Three-index conditions on a few orbitals: ScO₂, (7e, 10o)

The model geometry is C2v, with these bond lengths in Å: each Sc–O 1.76. Angle: O1–Sc–O2 128°. H is the Coulomb Hamiltonian of 7 electrons in the 10 natural orbitals of a ²B₂ CASSCF/cc-pVDZ solution, with 15 inner orbitals (8 a₁, 3 b₁, 4 b₂) kept full. This finite model is defined by its integrals in double precision, and its lower bounds say nothing about the continuum.

Orbitals (C2v labels; main atomic weights; outer means beyond the valence shells):
1 (b₂): σ(Sc–O); O 2p 78%, Sc 3d 19%
2 (a₂): π(Sc–O); O 2p 85%, Sc 3d 15%
3 (a₁): σ(Sc–O); O 2p 74%, Sc 3d 24%
4 (b₂): nonbonding; O 2p 98%
5 (a₁): σ*(Sc–O); Sc 3d 60%, O 2p 26%, non-valence 12%
6 (b₂): σ*(Sc–O); Sc 3d 64%, O 2p 15%, non-valence 18%
7 (a₂): π*(Sc–O); Sc 3d 75%, O 2p 15%, non-valence 10%
8 (a₁), 9 (b₁): outer
10 (a₁): outer O p

The determinant Φ with occupations |2221000000⟩ and unpaired spins up lies at −909.4351 hartree. E is H's lowest doublet eigenvalue, in millihartree (mEh) from there, and −E will be called the correlation energy. On which orbitals must T1 and T2′ be imposed to mend the DQG lower bound?

Energy bounds are rounded outwards (lower ones down, upper ones up). The gaps and percentages that follow come from the printed numbers.

⟨H⟩ is linear in the one- and two-electron density matrices (the moments), so its minimum under conditions that every state obeys is a lower bound, here certified in interval arithmetic. The minimizing moments are called the optimum. With annihilators a, occupations n = a†a and their total N, ⟨B†B⟩ ≥ 0 for any linear combination B of monomials aa (D), a†a† (Q) or a†a (G). For aaa (T1) or a†aa (T2), the three-electron terms cancel in ⟨B†B + BB†⟩ ≥ 0. T2′ is ⟨B†B + CC†⟩ ≥ 0, where C is of type a†aa and B adds single annihilators to it. The moments are averaged over the doublet (Ψ's below, too), and obey the sum rules ⟨S²⟩ = 3/4 and ⟨X(N − 7)⟩ = 0 for X = 1 or a†a.

Full CI (3,488 ²B₂ functions) gives a state Ψ with the leading weights |2221000000⟩ 0.896, |2211100000⟩ 0.046, |2201200000⟩ 0.0091, |1212000100⟩ 0.0054, |1211110000⟩ 0.0054, |2111101000⟩ 0.0052 and occupations 1.973, 1.972, 1.896, 1.011, 0.083, 0.022, 0.016, 0.013, 0.013, 0.002. Ψ proves E ≤ −134.652 and is numerically exact, so a lower bound's gap to that is its own slack. DQG gives E ≥ −152.95 in 0.3 s, a gap of 18.298 mEh, or 14% of the correlation energy.

Restricted to k orbitals, T1 and T2′ are matrices with one row for each operator, or k(2k² − k + 1) spin-adapted rows. The DQG optimum, with (uncertified) occupations 1.967, 1.968, 1.877, 1.021, 0.080, 0.028, 0.022, 0.016, 0.017, 0.003, violates them by over 10⁻⁵ on 6 of the 45 pairs, 50 of the 120 triples and 160 of the 210 quadruples of orbitals. An eigenvalue is the least value of a condition's mean square over B with coefficients of norm 1. Each line below adds the conditions on one of the most violated sets to DQG, or on all sets of a size at once, as separate matrices.
orbitals | rows | lowest eigenvalue | E ≥ | DQG gap closed
{4,5} | 14 | −0.0031 | −152.92 | 0.2%
{3,5} | 14 | −0.0029 | −152.93 | 0.1%
{3,4,5} | 48 | −0.013 | −151.01 | 11%
{2,4,7} | 48 | −0.0055 | −152.48 | 2.6%
{1,4,6} | 48 | −0.0048 | −152.72 | 1.3%
{3,4,5,6} | 116 | −0.014 | −150.37 | 14%
{3,4,5,8} | 116 | −0.013 | −150.89 | 11%
{1,3,4,5} | 116 | −0.013 | −150.92 | 11%
{3,4,5,10} | 116 | −0.013 | −150.79 | 12%
all pairs | 630 | – | −152.92 | 0.2%
all triples | 5760 | – | −150.44 | 14%

Now grow the best of those quadruples, 3 [σ(Sc–O)], 4 [nonbonding] and 5, 6 [σ*(Sc–O)], by adding each time the orbital that exposes the lowest eigenvalue. The DQG optimum violates T1 on the set. For B = a₅↑a₄↑a₃↑ (braces are anticommutators), {B†, B} = n₃↑n₄↑n₅↑ + (1−n₃↑)(1−n₄↑)(1−n₅↑) = 1 − n₃↑ − n₄↑ − n₅↑ + n₃↑n₄↑ + n₃↑n₅↑ + n₄↑n₅↑ has the mean 0.001 in Ψ, but −0.005 in that optimum.
The DQG optimum violates T2′ on the set. For B = a†₅↓a₅↑a₄↑, {B†, B} = n₄↑n₅↑(1−n₅↓) + (1−n₄↑)(1−n₅↑)n₅↓ = n₅↓ + n₄↑n₅↑ − n₄↑n₅↓ − n₅↑n₅↓ has the mean 0.014 in Ψ, but −0.003 in that optimum. With 116 rows on {3,4,5,6} (0.4 s), E ≥ −150.37: 14% of the DQG gap is closed.

Adding orbital 1, 2, 7, 8, 9 or 10 would expose an eigenvalue of −0.0049, −0.00016, −0.00053, −0.0011, −0.00003 or −0.0012, so 1 [σ(Sc–O)] is next. The previous optimum violates T1 on the enlarged set. Take B₁ = a₃↓a₃↑a₁↑, B₂ = a₄↓a₄↑a₁↑ and B₃ = a₆↑a₄↓a₁↑.
rounded mean of | Ψ | optimum
{B₁†, B₁} = n₁↑n₃↑n₃↓ + (1−n₁↑)(1−n₃↑)(1−n₃↓) = 1 − n₁↑ − n₃↑ − n₃↓ + n₁↑n₃↑ + n₁↑n₃↓ + n₃↑n₃↓ | 0.9060 | 0.9005
{B₂†, B₂} = n₁↑n₄↑n₄↓ + (1−n₁↑)(1−n₄↑)(1−n₄↓) | 0.0136 | 0.0149
{B₃†, B₃} = n₁↑n₄↓n₆↑ + (1−n₁↑)(1−n₄↓)(1−n₆↑) | 0.0043 | 0.0014
{B₁†, B₂} = [n₁↑ + (1−n₁↑)]a†₃↑a†₃↓a₄↓a₄↑ = a†₃↑a†₃↓a₄↓a₄↑ | −0.0015 | −0.0050
{B₁†, B₃} = [n₁↑ + (1−n₁↑)]a†₃↑a†₃↓a₆↑a₄↓ = a†₃↑a†₃↓a₆↑a₄↓ | 0.0289 | 0.0328
{B₂†, B₃} = −[n₁↑n₄↓ − (1−n₁↑)(1−n₄↓)]a†₄↑a₆↑ = (1 − n₁↑ − n₄↓)a†₄↑a₆↑ | −0.0015 | −0.0042
For B = B₁ − 5B₂ − 19B₃, the last column gives ⟨B†B + BB†⟩ = 0.9005 + 25×0.0149 + 361×0.0014 + 10×0.0050 − 38×0.0328 − 190×0.0042 = −0.2160, against 1.4301 in Ψ. With 230 rows on {1,3,4,5,6} (0.4 s), E ≥ −149.89: 17% of the DQG gap is closed.

Adding orbital 2, 7, 8, 9 or 10 would expose an eigenvalue of −0.0010, −0.0014, −0.0049, −0.00021 or −0.0020, so 8 [outer] is next. The previous optimum violates T1 on the enlarged set. For B = a₈↑a₆↑a₁↑, {B†, B} = n₁↑n₆↑n₈↑ + (1−n₁↑)(1−n₆↑)(1−n₈↑) = 1 − n₁↑ − n₆↑ − n₈↑ + n₁↑n₆↑ + n₁↑n₈↑ + n₆↑n₈↑ has the mean 0.0009 in Ψ, but −0.0010 in that optimum.
The previous optimum violates T2′ on the enlarged set. Take B₁ = a†₈↓a₈↑a₆↑ and B₂ = a†₁↓a₆↑a₁↑.
rounded mean of | Ψ | optimum
{B₁†, B₁} = n₆↑n₈↑(1−n₈↓) + (1−n₆↑)(1−n₈↑)n₈↓ = n₈↓ + n₆↑n₈↑ − n₆↑n₈↓ − n₈↑n₈↓ | 0.0050 | 0.0047
{B₂†, B₂} = n₁↑(1−n₁↓)n₆↑ + (1−n₁↑)n₁↓(1−n₆↑) | 0.0060 | 0.0032
{B₁†, B₂} = −[n₆↑ + (1−n₆↑)]a†₁↓a†₈↑a₈↓a₁↑ = −a†₁↓a†₈↑a₈↓a₁↑ | 0.0046 | 0.0048
In the last column the cross term's size exceeds the Cauchy–Schwarz limit √(0.0047×0.0032) = 0.0039. For B = B₁ − B₂, ⟨B†B + BB†⟩ = 0.0047 + 0.0032 − 2×0.0048 = −0.0017, against 0.0018 in Ψ. With 402 rows on {1,3,4,5,6,8} (0.7 s), E ≥ −148.12: 26% of the DQG gap is closed.

Adding orbital 2, 7, 9 or 10 would expose an eigenvalue of −0.0015, −0.0012, −0.00029 or −0.0023, so 10 [outer O p] is next. The previous optimum violates T2′ on the enlarged set. For B = a†₁₀↓a₁₀↑a₅↑, {B†, B} = n₅↑n₁₀↑(1−n₁₀↓) + (1−n₅↑)(1−n₁₀↑)n₁₀↓ = n₁₀↓ + n₅↑n₁₀↑ − n₅↑n₁₀↓ − n₁₀↑n₁₀↓ has the mean 0.0006 in Ψ, but −0.0002 in that optimum. With 644 rows on {1,3,4,5,6,8,10} (1.4 s), E ≥ −146.45: 36% of the DQG gap is closed.

Adding orbital 2, 7 or 9 would expose an eigenvalue of −0.0015, −0.0011 or −0.00048, so 2 [π(Sc–O)] is next. With 968 rows on {1,2,3,4,5,6,8,10} (1.9 s), E ≥ −145.95: 38% of the DQG gap is closed.

Adding orbital 7 or 9 would expose an eigenvalue of −0.0046 or −0.0032, so 7 [π*(Sc–O)] is next. With 1,386 rows on {1,2,3,4,5,6,7,8,10} (3.5 s), E ≥ −143.41: 52% of the DQG gap is closed.

Orbital 9 [outer] comes last. With 1,910 rows on {1,2,3,4,5,6,7,8,9,10} (8.0 s), E ≥ −136.211: 91% of the DQG gap is closed, and 1.559 mEh (1.2% of the correlation energy) is left.

So 9 of the 10 orbitals, with 73% of the rows, bring 57% of what all 10 gain.